⁵²Mn in the d3/2–f7/2 shell model with pairing and quadrupole forces, spin 5

⁵²Mn is modelled as nine protons and eleven neutrons outside an inert ³²S core, in the finite basis of the orbits 0d3/2 and 0f7/2 at ε = 0 and 2.9 MeV. They interact only through isovector pairing of time-reversed states, with G = 0.3 MeV (so that a J = 0 pair in one orbit gains (j + ½)G), and the force −0.15 MeV·(r₁r₂/b²)² P₂(cos θ₁₂) between distinct nucleons, for oscillator orbitals of length b. Bound E, the lowest of the 39 levels with spin I = 5 and either parity.

Bounds are rounded outwards (lower ones down, upper ones up). Gaps come from the printed numbers.

Diagonal elements of the interaction V, in MeV:
d3/2–d3/2, J = 0…3: −0.97, −0.07, 0.22, −0.07
d3/2–f7/2, J = 2…5: −0.34, 0.11, 0.29, −0.16 (T = 0) and −0.34, 0.11, 0.29, −0.16 (T = 1)
f7/2–f7/2, J = 0…7: −1.92, −0.59, −0.34, −0.03, 0.24, 0.38, 0.24, −0.34
Between J = 0 pairs in d3/2, f7/2, V ≈ [−0.97, −0.85; −0.85, −1.92].

Average over all determinants of protons (d3/2)⁴ (f7/2)⁵, neutrons (d3/2)⁴ (f7/2)⁷. Pair counts times means of the unrounded V, isospin 0 then 1, are 10·(−0.0735) + 18·0.0225 for d3/2–d3/2 and 19.6875·(−0.0804) + 46.3125·0.0605 for f7/2–f7/2, with a mean of 0 for the other 96 pairs. With Σε = 34.8, this centroid, taken without regard to spin, is 35.69.

H is the sum over 190 pairs of V + (ε₁ + ε₂)/19, whose lowest eigenvalues, with their (J, T), are at least −2.202 (0⁺, 1), −0.385 (0⁺, 1), −0.281 (1⁺, 0), −0.185 (2⁻, 0), −0.185 (2⁻, 1), −0.074 (1⁺, 0), −0.074 (3⁺, 0), −0.033 (2⁺, 1), −0.033 (7⁺, 0) and −0.005 (5⁻, 0). So E ≥ 190·(−2.202) ≥ −418.38. By Yang's bound one pair state holds at most 20·6/(2·24) = 5/2 pairs, so filling the multiplets gives E ≥ (15/2)·(−2.202) + (15/2)·(−0.385) + (15/2)·(−0.281) + (25/2)·(−0.185) + (75/2)·(−0.185) + (15/2)·(−0.074) + (35/2)·(−0.074) + (75/2)·(−0.033) + (75/2)·(−0.033) + (35/2)·(−0.005) ≥ −35.18.

Minimizing ⟨H⟩ over two-body density matrices that obey necessary conditions gives a lower bound. Coupled to good angular momentum, the matrix has 24 entries, with ⟨I²⟩ = 30 (which fixes the spin only on average) and ⟨T²⟩ ≥ 2. D, Q and G require ⟨O†O⟩ ≥ 0 for O = aa, a†a† and a†a, and T1 and T2 require ⟨O†O + OO†⟩ ≥ 0 for a†a†a† and a†a†a, in blocks labelled by the rank, parity and isospin of O. Where a row's optimum clearly violates a block not yet imposed, one is named. The last row gives up isospin averaging, to fix exactly Z = 9 valence protons.
conditions | blocks, largest size | E ≥ | gap | violated eigenvalue | time
D | 16, 2 | −228.22 | 18617% | G(1⁺, 0): −22 | 20 ms
DQ | 32, 2 | 28.60 | 403% | G(5⁺, 0): −0.12 | 30 ms
DG | 40, 2 | 29.30 | 353% | Q(5⁺, 0): −0.19 | 30 ms
DQG | 56, 2 | 31.15 | 222% | T2(9/2⁻, 1/2): −0.082 | 40 ms
+T1 | 89, 7 | 31.15 | 222% | T2(9/2⁻, 1/2): −0.082 | 60 ms
+T2 | 128, 20 | 31.97 | 164% | – | 0.2 s
+sharp Z | 142, 40 | 32.45 | 130% | – | 0.7 s
From above, diagonalization in the better parity sector (60 states, 0.1 s) gives 34.28. So 32.45 ≤ E ≤ 34.28 MeV, with the lower bound from the +sharp Z row, whose own certificate isn't printed. Gaps to that upper bound are shares of 1.41 MeV, the trial state's gain below the centroid.

In the trial state, the DQG certificate's squares make up its gap of 3.13 MeV (G 74%, Q 26%). Of its 24 G blocks, these matter most. Listed, from unrounded values, are the lowest eigenvalue at the DQ optimum, the MeV lost if the block is dropped, its squares' value in the trial state, and the main transitions in its leading square.
block | eigenvalue | loss | value | transitions
(3⁺, 0) | −0.11 | 0.34 | 0.51 | 91% f7/2→f7/2, 9% d3/2→d3/2
(7⁺, 0) | −0.11 | 0.21 | 1.26 | 100% f7/2→f7/2
(5⁺, 0) | −0.12 | 0.18 | 0.42 | 100% f7/2→f7/2
(5⁻, 0) | −0.07 | 0.031 | 0.04 | 97% f7/2→d3/2
(2⁻, 0) | −0.07 | 0.021 | 0.01 | 98% f7/2→d3/2
(4⁻, 0) | −0.07 | 0.0070 | 0.02 | 97% f7/2→d3/2
(3⁻, 0) | −0.07 | 0.0057 | 0.05 | 97% f7/2→d3/2

The orbits' occupations (uncertified), and the number of pairs in the fullest J = 0 isotriplet:
optimum | d3/2 | f7/2 | pairs
DQ | 7.79 | 12.21 | 4.86
DQG | 7.94 | 12.06 | 3.51
+T1 | 7.94 | 12.06 | 3.51
+T2 | 7.94 | 12.06 | 3.20
diagonalization | 7.98 | 12.02 | 3.00

The lowest level of each of these spins, with the same H, has these two lower bounds and upper bound:
I | DQG | +T2, proton number fixed exactly | E ≤
0 | 30.77 | 32.50 | 33.10
1 | 30.79 | 32.23 | 33.88
2 | 30.84 | 32.14 | 33.47
3 | 30.92 | 32.17 | 34.00
4 | 31.02 | 32.27 | 33.69
5 | 31.15 | 32.45 | 34.28
6 | 31.31 | 32.75 | 33.50
These figures can't order I = 1, 2, 3, 4, 5 or 6 against I = 0. A mixture of the I = 0 and 6 trial states has the same ⟨I²⟩ as I = 5 and an energy of at most 33.39, so no further positivity condition could lift that spin's bound above that energy.